Zero-energy scattering off a soft barrier

(a) In three dimensions H = −∇² + V (ħ²/2m = 1), with V = 20/r − 20 for r < 1 and V = 0 beyond. The regular zero-energy solution with ℓ = 0 has the radial part 1 − a/r outside. Enclose a.
(b) The regular zero-energy solution with ℓ = 1 has the radial part r(1 − a/r³) outside. The rest is as in (a).
(c) The regular zero-energy solution with ℓ = 2 has the radial part r²(1 − a/r⁵) outside. The rest is as in (a).

Bounds are rounded outwards (lower ones down, upper ones up). Gaps and percentages come from the rounded numbers as printed.

(a) Write that part as f. Then f + Kf = 1, where K takes each rⁿ in Vf to (n + 3 − rⁿ⁺²)/((n + 2)(n + 3)). K is positive for the product (f, g) = ∫Vfg r²dr, and a = (1, (1 + K)⁻¹1). The Born terms are mₖ = (1, Kᵏ1).

m₀ = (1, 1) = 10 − 20/3 = 10/3. As K ≥ 0, a ≤ 10/3 < 3.3334.

K1 = 10 − 10r + 10r²/3, so m₁ = (1, K1) = 100 − 400/3 + 200/3 − 40/3 = 20. Schwinger's a ≥ 2(1, g) − (g, (1 + K)g) with constant g gives a ≥ m₀²/(m₀ + m₁) = (10/3)²/(70/3) = 10/21 > 0.4761.

m₂ = (K1, K1) = 1000 − 2000 + 5500/3 − 2800/3 + 7000/27 − 2000/63 = 24100/189. The same step on m₀ − a = (1, K(1 + K)⁻¹1) gives a ≤ m₀ − m₁²/(m₁ + m₂) = 10/3 − 20²/(27880/189) = 1300/2091 < 0.6218.

K²1 = 650/9 − 100r + 200r²/3 − 200r³/9 + 10r⁴/3, so m₃ = (K1, K²1) = 65000/9 − 440000/27 + 490000/27 − 338000/27 + 17000/3 − 316000/189 + 8000/27 − 2000/81 = 466000/567. With g spanned by 1 and K1, the matrix of 1 + K is M = [[70/3, 27880/189], [27880/189, 76900/81]], and b = (m₀, m₁) gives a ≥ b·M⁻¹b = 10/21 + (−1420/1323)²/(1400660/83349) = 38150/70033 > 0.5447.

So 0.5447 ≤ a ≤ 0.6218, a gap of 14% of a itself. Numerically (uncertified) a ≈ 0.54996. On the same scale the lower bounds 0.4761 and 0.5447 miss it by 13% and 0.96%, and the upper bounds 3.3334 and 0.6218 by 506% and 13%. The partial sums of the Born series Σ(−1)ᵏmₖ are 3.33, −16.7, 111 and −711, and it diverges, since its terms have begun to grow.

(b) Write that part as rf. Then f + Kf = 1, where K takes each rⁿ in Vf to ((n + 5)/3 − rⁿ⁺²)/((n + 2)(n + 5)). K is positive for the product (f, g) = (1/3)∫Vfg r⁴dr, and a = (1, (1 + K)⁻¹1).

m₀ = (1, 1) = 5/3 − 4/3 = 1/3. As K ≥ 0, a ≤ 1/3 < 0.33334.

K1 = 10/3 − 5r + 2r², so m₁ = (1, K1) = 50/9 − 100/9 + 70/9 − 40/21 = 20/63. Schwinger's a ≥ 2(1, g) − (g, (1 + K)g) with constant g gives a ≥ m₀²/(m₀ + m₁) = (1/3)²/(41/63) = 7/41 > 0.17073.

m₂ = (K1, K1) = 500/27 − 1600/27 + 2150/27 − 500/9 + 20 − 80/27 = 10/27. The same step on m₀ − a = (1, K(1 + K)⁻¹1) gives a ≤ m₀ − m₁²/(m₁ + m₂) = 1/3 − (20/63)²/(130/189) = 17/91 < 0.18682.

K²1 = 20/3 − 50r/3 + 50r²/3 − 70r³/9 + 10r⁴/7, so m₃ = (K1, K²1) = 1000/27 − 4000/27 + 21700/81 − 159200/567 + 103750/567 − 125600/1701 + 460/27 − 400/231 = 8630/18711. With g spanned by 1 and K1, the matrix of 1 + K is M = [[41/63, 130/189], [130/189, 15560/18711]], and b = (m₀, m₁) gives a ≥ b·M⁻¹b = 7/41 + (−10/287)²/(80260/767151) = 5122/28091 > 0.18233.

m₄ = (K²1, K²1) = 2000/27 − 3200/9 + 65000/81 − 626000/567 + 574250/567 − 466000/729 + 470600/1701 − 1478000/18711 + 53500/3969 − 2000/1911 = 3007150/5108103. Now the matrix of K + K² is M = [[130/189, 15560/18711], [15560/18711, 5363140/5108103]], and b = (m₁, m₂) gives a ≤ m₀ − b·M⁻¹b = 1/3 − [40/273 + (−1090/81081)²/(7504100/168567399)] < 0.18276.

So 0.18233 ≤ a ≤ 0.18276, a gap of 0.24% of a itself. Numerically (uncertified) a ≈ 0.182685. On the same scale the lower bounds 0.17073 and 0.18233 miss it by 6.5% and 0.19%, and the upper bounds 0.33334, 0.18682 and 0.18276 by 82%, 2.3% and 0.041%. The partial sums of the Born series Σ(−1)ᵏmₖ are 0.333, 0.0159, 0.386, −0.0750 and 0.514, and it diverges, since its terms have begun to grow.

(c) Write that part as r²f. Then f + Kf = 1, where K takes each rⁿ in Vf to ((n + 7)/5 − rⁿ⁺²)/((n + 2)(n + 7)). K is positive for the product (f, g) = (1/5)∫Vfg r⁶dr, and a = (1, (1 + K)⁻¹1).

m₀ = (1, 1) = 2/3 − 4/7 = 2/21. As K ≥ 0, a ≤ 2/21 < 0.095239.

K1 = 2 − 10r/3 + 10r²/7, so m₁ = (1, K1) = 4/3 − 64/21 + 50/21 − 40/63 = 2/63. Schwinger's a ≥ 2(1, g) − (g, (1 + K)g) with constant g gives a ≥ m₀²/(m₀ + m₁) = (2/21)²/(8/63) = 1/14 > 0.071428.

m₂ = (K1, K1) = 8/3 − 208/21 + 950/63 − 6640/567 + 680/147 − 400/539 = 622/43659. The same step on m₀ − a = (1, K(1 + K)⁻¹1) gives a ≤ m₀ − m₁²/(m₁ + m₂) = 2/21 − (2/63)²/(2008/43659) = 773/10542 < 0.073326.

K²1 = 142/63 − 20r/3 + 160r²/21 − 250r³/63 + 50r⁴/63, so m₃ = (K1, K²1) = 568/189 − 19168/1323 + 40700/1323 − 49120/1323 + 36280/1323 − 20000/1617 + 12500/3969 − 2000/5733 = 4072/567567. With g spanned by 1 and K1, the matrix of 1 + K is M = [[8/63, 2008/43659], [2008/43659, 12158/567567]], and b = (m₀, m₁) gives a ≥ b·M⁻¹b = 1/14 + (−40/14553)²/(1873390/393323931) > 0.073014.

So 0.073014 ≤ a ≤ 0.073326, a gap of 0.43% of a itself. Numerically (uncertified) a ≈ 0.0730345. On the same scale the lower bounds 0.071428 and 0.073014 miss it by 2.2% and 0.028%, and the upper bounds 0.095239 and 0.073326 by 30% and 0.40%. The partial sums of the Born series Σ(−1)ᵏmₖ are 0.0952, 0.0635, 0.0777 and 0.0706.